Can H₅⁴⁺ as a piece of the triangular lattice hold together at any size?

Nuclei 1–5, each of charge 1, are fixed in the xy plane at (0,0), (1,1), (3,1), (5,1) and (6,0), with x in units of 0.5a and y in units of 0.5a√3. An electron in ℝ³, at distances r₁, …, r₅ from them, has H = −½Δ − 1/r₁ − … − 1/r₅ in atomic units. Does its ground energy E(a), plus the nuclear repulsion, ever fall below hydrogen's −0.5? If the charges are multiplied by t, below which t* does some size fall under the scaled atom's −0.5t²?

Bounds are rounded outwards (lower ones down, upper ones up), with coefficients of −1/a² rounded up and sizes after "up to" rounded down. The gap comes from the printed bounds.

The point group C₂v makes the sites within {1,5} and {2,4} equivalent. The repulsion is u/a with u = 4/1 + 2/1.73 + 1/2 + 2/2.65 + 1/3, which with exact distances is between 6.74 and 6.75. So H₅⁴⁺ can be bound only where B = a(−0.5 − E) exceeds u.

Large a. For any vector field F, ‖∇ψ + Fψ‖² ≥ 0 shows that E is above the least value of W = potential + ½div F − ½F². Take F radial, of size Z(1 − r²/(0.5a)²), within 0.5a of each nucleus Z, and zero elsewhere. There the other charges Z′, at distances xa, attract by at most Φ/a + Gr/a², with Φ = Σ Z′/x and G = Σ Z′/(x(x − 0.5)). So W ≥ −Z²/2 − Φ/a − Gr/a² + (Z²r²/2 − 2Zr)/(0.5a)². Minimizing over r leaves −Z²/2 − Φ/a − (2 + 0.25G/Z)²/(0.5a²). Outside, W is harmonic, and it jumps up on leaving a sphere, so it is no lower. With exact distances and Φ and G rounded up, E is above the least of these:
site 1: Φ = 1/1 + 1/1.73 + 1/2.65 + 1/3 ≈ 2.29 and G = 1/(1×0.5) + 1/(1.73×1.23) + 1/(2.65×2.15) + 1/(3×2.5) ≈ 2.78, giving −0.5 − 2.29/a − 14.6/a²;
site 2: Φ = 2/1 + 1/2 + 1/2.65 ≈ 2.88 and G = 2/(1×0.5) + 1/(2×1.5) + 1/(2.65×2.15) ≈ 4.51, giving −0.5 − 2.88/a − 19.6/a²;
site 3: Φ = 2/1 + 2/1.73 ≈ 3.16 and G = 2/(1×0.5) + 2/(1.73×1.23) ≈ 4.94, giving −0.5 − 3.16/a − 21/a².

Small a. E rises with a (Lieb–Simon) from the united atom's −12.5, so B ≤ u up to a = 6.74/12 ≥ 0.56. Birman–Schwinger floors carry that on. They keep 4 shells of Sturmians a site, and overstate the attraction by giving all later shells the next one's strength, 1/5:
E(0.56) ≥ −5.07 covers a ≤ 6.74/4.57, so up to 1.4.
E(1.4) ≥ −2.83 covers a ≤ 6.74/2.33, so up to 2.8.
E(2.8) ≥ −1.88 covers a ≤ 6.74/1.38, so up to 4.8.
E(4.8) ≥ −1.64 covers a ≤ 6.74/1.14, so up to 5.9.
From 5.9 on, the large-a formula gives B ≤ 6.72 ≤ 6.74. So no size of this H₅⁴⁺ is bound. With 1, 2 and 3 shells the steps only get to 1.6, 2.9 and 4.4. It takes 4 steps with 4 shells (0.1 s) and 4 steps with 6 shells (0.2 s).

Charges times t, at size a/t, have t² times the energy and t³ times the repulsion, so t* = sup B/u. (Below it the cluster beats one atom and bare nuclei, though it may still break up in other ways.) The floors below use 12 shells, or where starred Neumann bracketing with a sphere around each nucleus. Between rows E rises, and a²E lies above its chord, being a minimum of functions linear in a. That gives a ceiling on B throughout the stretch from the row before. The last column, from Gaussians, is uncertified.
a | E ≥ | B ≤ | B ≤, throughout | B ≈
0.5 | −5.389 | 2.45 | 2.70 | 2.44
1 | −3.490 | 2.99 | 2.99 | 2.99
1.5 | −2.638 | 3.21 | 3.21 | 3.20
2 | −2.150 | 3.30 | 3.30 | 3.29
2.5 | −1.833 | 3.34 | 3.34 | 3.32
3 | −1.611 | 3.34 | 3.35 | 3.31
4 | −1.327 | 3.31 | 3.36 | 3.26
5 | −1.161 | 3.31 | 3.34 | 3.21
6 | −1.059 | 3.36 | 3.36 | 3.18
8 | −0.9488 | 3.60 | 3.60 | 3.16
10 | −0.8995 | 4.00 | 4.00 | 3.16
12 | −0.8761 | 4.52 | 4.52 | 3.15
15 | −0.8024* | 4.54 | 4.61 | 3.15
Beyond 15, the large-a formula gives B ≤ 4.56. At a = 2.5 a Sturmian trial function has E ≤ −1.82, so B reaches 3.3. The ceiling 4.61 comes from 12 ≤ a ≤ 15, where B is really about 3.15, so most of the slack there is in the floors. So 3.3/6.75 ≤ t* ≤ 4.61/6.74, or t* is in [0.488, 0.684], a gap of 40% of the lower end.